Bounds on the addition energy of a 12-site piece of the triangular lattice in the Hubbard model

The sites, with one orbital each, lie on a triangular grid:

 1   2       3   4
   5   6   7   8   9  10
        11          12

The 18 nearest-neighbour bonds are 1–2, 3–4, 5–6–7–8–9–10, 1–5, 2–5, 2–6, 3–7, 3–8, 4–8, 4–9, 6–11, 7–11, 9–12 and 10–12. The Hamiltonian is H = −t Σ hᵢⱼ + U Σ nᵢ↑nᵢ↓, where hᵢⱼ = Σσ (c†ᵢσ cⱼσ + h.c.) hops along a bond. Here t = 1 and U = 2, so energies are in units of t.

E(N) is the lowest energy of this finite lattice model with N electrons and any spin. We bound Δ = E(11) + E(9) − 2E(10).

Bounds are rounded outwards (lower ones down, upper ones up). Differences and percentages come from the printed numbers.

The one-electron levels are −3.272, −2.711, −1.878, −1.183, 0.230, 0.575, 0.768, 1 (twice), 1.629, 1.841 and 2, so 10 free electrons close a shell below a gap of 0.345. Site by site, the frontier orbitals are (0.35, −0.04, 0.42, −0.45, −0.04, −0.30, 0.35, 0.004, −0.32, 0.26, −0.20, 0.26) at 0.230 and (0.62, −0.18, −0.32, 0.005, −0.18, −0.34, 0.05, 0.13, 0.19, −0.12, 0.50, −0.12) at 0.575.

energy | N = 9 | N = 10 | N = 11 | second difference
free electrons | −17.858 | −17.628 | −17.053 | 0.345
least interaction energy | 0 | 0 | 0 | 0
best determinant found (upper bounds) | −14.542 | −13.456 | −12.115 | 0.255
Lanczos vector (upper bounds) | −15.063 | −14.097 | −12.744 | 0.387

The Lanczos vectors have spins 1/2, 0 and 1/2. To prove Δ > 0, lower bounds on E(9) and E(11) must add up to more than 2×(−14.097) = −28.194. For each N we minimize ⟨H⟩ over moments for which ⟨A†B⟩ is a positive semidefinite matrix and ⟨A†(Σnᵢ − N)⟩ = 0, averaging over the four permutations of the sites that preserve H, and verify the dual solution in interval arithmetic. For N = 9 and 11 every multiplet has a member with total Sᶻ = ½, so that is fixed too. Rung 0 draws A and B from 1, cᵢσ, nᵢ, nᵢ↑nᵢ↓, cᵢ↑cᵢ↓ and the spins Sᵢ, and each later rung adds a family, all together with adjoints, spin-rotated images and i ↔ j.

rung | added | most moments | seconds | E(9) ≥ | E(10) ≥ | E(11) ≥ | Δ ≥ | Δ ≤
0 | – | 635 | 0.5 | −17.859 | −17.629 | −16.974 | −6.639 | 7.451
1 | nᵢ↓cᵢ↑ on the 12 sites | 913 | 1 | −15.445 | −14.835 | −13.696 | −0.947 | 1.863
2 | Sᶻᵢcⱼ↑ + S⁻ᵢcⱼ↓ on the 18 bonds | 2575 | 16 | −15.188 | −14.311 | −13.035 | −0.029 | 0.815

No rung decides the sign of Δ, which the trial states put at 0.387. The last brackets on the three energies are 0.125, 0.214 and 0.291 wide, which makes that on Δ 0.844 wide, or 218% of the trial states' |Δ|.

Rung 2 gives these bounds when it is told less about the sector.

rung 2 with | E(9) ≥ | E(10) ≥ | E(11) ≥ | Δ ≥ | Δ ≤
no condition on Sᶻ | −15.240 | −14.311 | −13.060 | −0.106 | 0.815
only ⟨Σnᵢ⟩ = N | −15.240 | −14.311 | −13.060 | −0.106 | 0.815

These are some of the last rung's uncertified moments, with the symmetry-averaged trial states' in brackets.

moment | N = 9 | N = 10 | N = 11
⟨n₁⟩ | 0.751 (0.731) | 0.899 (0.847) | 1.050 (1.092)
⟨n₂⟩ | 0.655 (0.657) | 0.686 (0.679) | 0.767 (0.757)
⟨n₃⟩ | 0.754 (0.759) | 0.901 (0.912) | 1.011 (1.003)
⟨n₄⟩ | 0.787 (0.791) | 0.892 (0.912) | 0.967 (0.954)
⟨n₆⟩ | 0.807 (0.806) | 0.885 (0.874) | 0.950 (0.952)
⟨n₇⟩ | 0.830 (0.827) | 0.919 (0.941) | 0.973 (0.976)
⟨n₈⟩ | 0.664 (0.672) | 0.714 (0.710) | 0.806 (0.735)
Σ⟨nᵢ↑nᵢ↓⟩ | 1.053 (1.140) | 1.292 (1.424) | 1.582 (1.769)

Around other electron numbers, rung 2 gives:

N | E(N) ≥ | E(N) ≤ | Δ ≥ | trial Δ | Δ ≤
6 | −14.503 | −14.427 | – | – | –
7 | −15.311 | −15.232 | 0.043 | 0.180 | 0.338
8 | −15.918 | −15.857 | 1.215 | 1.419 | 1.541
9 | −15.188 | −15.063 | −0.103 | 0.172 | 0.422
10 | −14.311 | −14.097 | −0.029 | 0.387 | 0.815
11 | −13.035 | −12.744 | −0.353 | 0.290 | 0.872
12 | −11.530 | −11.101 | −0.628 | 0.089 | 0.947
13 | −9.795 | −9.369 | −0.675 | 0.203 | 1.055
14 | −7.883 | −7.434 | – | – | –